A relativistic kinetic energy with a quartic potential on the line

(a) A particle on the line has H = √(p² + M²) + V with M = 1 and V = x⁴ + 2|x|³ + 2|x| (ħ = c = 1). Enclose its lowest energy E₀.
(b) As in (a), with V = x⁴ + 2|x|³ + 4|x|.
(c) As in (a), with V = x⁴ + 2|x|³ + 9|x|.

Bounds are rounded outwards (lower ones down, upper ones up). Gaps and percentages come from the rounded numbers as printed.

(a) As e^(−t|p|) preserves positivity, Barta's |p| ≥ (|p|φ)/φ holds for φ > 0. On the Poisson kernel b(b² + x²)^(−1), |p| acts as −∂/∂b. Take x > 0, since all terms are even. By Cauchy–Schwarz, √(p² + M²) ≥ k|p| + M√(1 − k²) for 0 ≤ k ≤ 1.

φ = (289/900 + x²)^(−1) gives |p| ≥ (17/30 − 30x²/17)/(289/900 + x²). With k = 4/5 and U = V + (4/5)((17/30 − 30x²/17)/(289/900 + x²)),
  (900x² + 289)(U − 24/17) = 900x⁶ + 1800x⁵ + 289x⁴ + 2378x³ − 43200x²/17 + 578x = x(x − 2/5)²(900x³ + 2520x² + 2161x + 7225/2) + 911x³/10 + 1302x²/425 ≥ 0
so E₀ ≥ 24/17 + 3/5 = 171/85 > 2.01.

Upper bound. The state ψ = e^(−a²x²/2) has ⟨H⟩ ≤ √(a²/2 + 1) + 3/(4a⁴) + 2/(√π·a³) + 2/(√π·a), by concavity of the root. That is least near a = 2.01, and a = 2 gives E₀ ≤ √3 + 3/64 + 1/(4√π) + 1/√π < 2.49.

So 2.01 ≤ E₀ ≤ 2.49, a gap of 36% of the height above M + min V (1.34). Numerically (uncertified) E₀ ≈ 2.343. On the same scale the lower bound misses it by 25%, and the upper by 11%.

(b) φ = (169/900 + x²)^(−1) gives |p| ≥ (13/30 − 30x²/13)/(169/900 + x²). With k = 4/5 and U = V + (4/5)((13/30 − 30x²/13)/(169/900 + x²)),
  (900x² + 169)(U − 24/13) = 900x⁶ + 1800x⁵ + 169x⁴ + 3938x³ − 43200x²/13 + 676x = x²(x − 1/3)²(900x² + 2400x + 1669) + 4784x(x − 3/8)² + 9299x²/117 + 13x/4 ≥ 0
so E₀ ≥ 24/13 + 3/5 = 159/65 > 2.44.

Upper bound. The state ψ = e^(−a²x²/2) has ⟨H⟩ ≤ √(a²/2 + 1) + 3/(4a⁴) + 2/(√π·a³) + 4/(√π·a), by concavity of the root. That is least near a = 2.29, and a = 5/2 gives E₀ ≤ √66/4 + 12/625 + 16/(125√π) + 8/(5√π) < 3.03.

So 2.44 ≤ E₀ ≤ 3.03, a gap of 32% of the height above M + min V (1.82). Numerically (uncertified) E₀ ≈ 2.816. On the same scale the lower bound misses it by 21%, and the upper by 12%.

(c) φ = (9/100 + x²)^(−1) gives |p| ≥ (3/10 − 10x²/3)/(9/100 + x²). With k = 4/5 and U = V + (4/5)((3/10 − 10x²/3)/(9/100 + x²)),
  (100x² + 9)(U − 8/3) = 100x⁶ + 200x⁵ + 9x⁴ + 918x³ − 1600x²/3 + 81x = (640000/729)x(x − 243/800)² + 100x⁶ + 200x⁵ + 9x⁴ + 29222x³/729 ≥ 0
so E₀ ≥ 8/3 + 3/5 = 49/15 > 3.26.

Upper bound. The state ψ = e^(−a²x²/2) has ⟨H⟩ ≤ √(a²/2 + 1) + 3/(4a⁴) + 2/(√π·a³) + 9/(√π·a), by concavity of the root. That is least near a = 2.96, and a = 3 gives E₀ ≤ √22/2 + 1/108 + 2/(27√π) + 3/√π < 4.09.

So 3.26 ≤ E₀ ≤ 4.09, a gap of 30% of the height above M + min V (2.76). Numerically (uncertified) E₀ ≈ 3.761. On the same scale the lower bound misses it by 18%, and the upper by 12%.